An electron in a layer with a Coulomb-like wall potential and an electric field: local-energy bounds

In effective atomic units, H = −½ d²/dz² − 0.5/z + 0.1z − 0.5/(6 − z) acts in the 1D continuum region 0 < z < 6, with ψ = 0 on both walls. The electric force is 0.1, towards the left wall. Bound E, the lowest level, from both sides.

Bounds are rounded outwards (lower ones down, upper ones up). Gaps come from the printed numbers.

Put z = 6x and write ψ = f(x). On 0 < x < 1,
  Hf = [−(5x − 5x²)f″ − (30 − 216x² + 216x³)f]/(360x − 360x²).
The boundary conditions are f(0) = 0 and f(1) = 0. If f > 0 inside, E lies between the extremes of the local energy e = Hf/f (Barta). For e to stay finite, f needs f″(0) = −6f′(0) and f″(1) = 6f′(1).

For f = a₀ + a₁x + a₂x² + a₃x³ that means a₀ = 0, 3a₁ + a₂ = 0, a₀ + a₁ + a₂ + a₃ = 0 and 3a₁ + 5a₂ + 6a₃ = 0, so f = x − 3x² + 2x³ = x(1 − x)(1 − 2x). It has a zero between 0 and 3/4, since f(3/4) = −3/32, and gives no bound.

Degree 7 allows:
  f = x(1 − x)(5 − 10x + 2x² + 14x³ − 16x⁴ + 6x⁵) = 5x − 15x² + 12x³ + 12x⁴ − 30x⁵ + 22x⁶ − 6x⁷,
  f′ = 5 − 30x + 36x² + 48x³ − 150x⁴ + 132x⁵ − 42x⁶,
  f″ = −30 + 72x + 144x² − 600x³ + 660x⁴ − 252x⁵,
  (360x − 360x²)·Hf = −60x² + 360x³ − 960x⁴ + 432x⁵ + 3900x⁶ − 10152x⁷ + 11232x⁸ − 6048x⁹ + 1296x¹⁰,
  e = (−5 + 20x − 35x² − 54x³ + 252x⁴ − 288x⁵ + 108x⁶)/(150 − 300x + 60x² + 420x³ − 480x⁴ + 180x⁵).
Expand both polynomials in x^j(1 − x)^(6 − j):
j | numerator | denominator | ratio
0 | −5 | 150 | −0.033
1 | −10 | 600 | −0.017
2 | −10 | 810 | −0.012
3 | −94 | 660 | −0.142
4 | 5 | 390 | 0.013
5 | −16 | 120 | −0.133
6 | −2 | 30 | −0.067
The denominators are positive, so f has no other zero and e is a weighted mean of the ratios. Rows 3 and 4, rounded outwards, prove −0.143 ≤ E ≤ 0.013. Subdivision sharpens that to −0.079 ≤ E ≤ −0.026, with e least near x = 0.90.

Degree 9 allows:
  f = x(1 − x)(9 − 18x + 2x² + 37x³ − 58x⁴ + 46x⁵ − 21x⁶ + 5x⁷) = 9x − 27x² + 20x³ + 35x⁴ − 95x⁵ + 104x⁶ − 67x⁷ + 26x⁸ − 5x⁹,
  f′ = 9 − 54x + 60x² + 140x³ − 475x⁴ + 624x⁵ − 469x⁶ + 208x⁷ − 45x⁸,
  f″ = −54 + 120x + 420x² − 1900x³ + 3120x⁴ − 2814x⁵ + 1456x⁶ − 360x⁷,
  (360x − 360x²)·Hf = −60x² − 156x³ + 2774x⁴ − 12098x⁵ + 29790x⁶ − 47420x⁷ + 51284x⁸ − 38586x⁹ + 20088x¹⁰ − 6696x¹¹ + 1080x¹²,
  e = (−30 − 138x + 1141x² − 3629x³ + 6496x⁴ − 7089x⁵ + 4968x⁶ − 2268x⁷ + 540x⁸)/(1620 − 3240x + 360x² + 6660x³ − 10440x⁴ + 8280x⁵ − 3780x⁶ + 900x⁷).
Expand both polynomials in x^j(1 − x)^(8 − j):
j | numerator | denominator | ratio
0 | −30 | 1620 | −0.0185
1 | −378 | 9720 | −0.0389
2 | −665 | 23040 | −0.0289
3 | −1361 | 31500 | −0.0432
4 | −1464 | 28260 | −0.0518
5 | −1085 | 17640 | −0.0615
6 | −236 | 7740 | −0.0305
7 | −120 | 2160 | −0.0556
8 | −9 | 360 | −0.0250
Rows 5 and 0, rounded outwards, prove −0.0616 ≤ E ≤ −0.0185. Subdivision sharpens that to −0.0470 ≤ E ≤ −0.0185, with e least near x = 0.64.

The next level is Δ ≈ 0.364 higher. Polynomials fitted to flatten e about a numerical solution's energy, checked exactly, give:
degree | lower | upper | gap/Δ | seconds
5 | −0.15 | 0.07 | 0.60 | 0.007
7 | −0.0409 | −0.0337 | 0.020 | 0.01
9 | −0.0378 | −0.0358 | 0.0055 | 0.01
11 | −0.036872 | −0.036779 | 2.6e-4 | 0.01
14 | −0.03682598 | −0.03682539 | 1.6e-6 | 0.02
17 | −0.0368256852 | −0.0368256829 | 6.3e-9 | 0.03

At E ≈ −0.03683 the eigenfunction's series begins x − 3x² + 2.44x³ + 2.72x⁴ − 7.10x⁵, and f/9 begins x − 3x² + 2.22x³ + 3.89x⁴ − 10.6x⁵. The printed f of degree 9 has ⟨z⟩ ≈ 2.077, against 2.106 for the eigenfunction (both uncertified). Its bounds are 0.078 Δ apart, while its mean energy is only 2.1e-4 Δ above E (from unrounded values).

The lowest level of H + gz is concave in g, with slope ⟨z⟩. Local-energy bounds put it above −0.0347224 at g = 0.001, above −0.0389350 at g = −0.001 and below −0.0368256 at g = 0. The two chords give 2.1032 ≤ ⟨z⟩ ≤ 2.1094.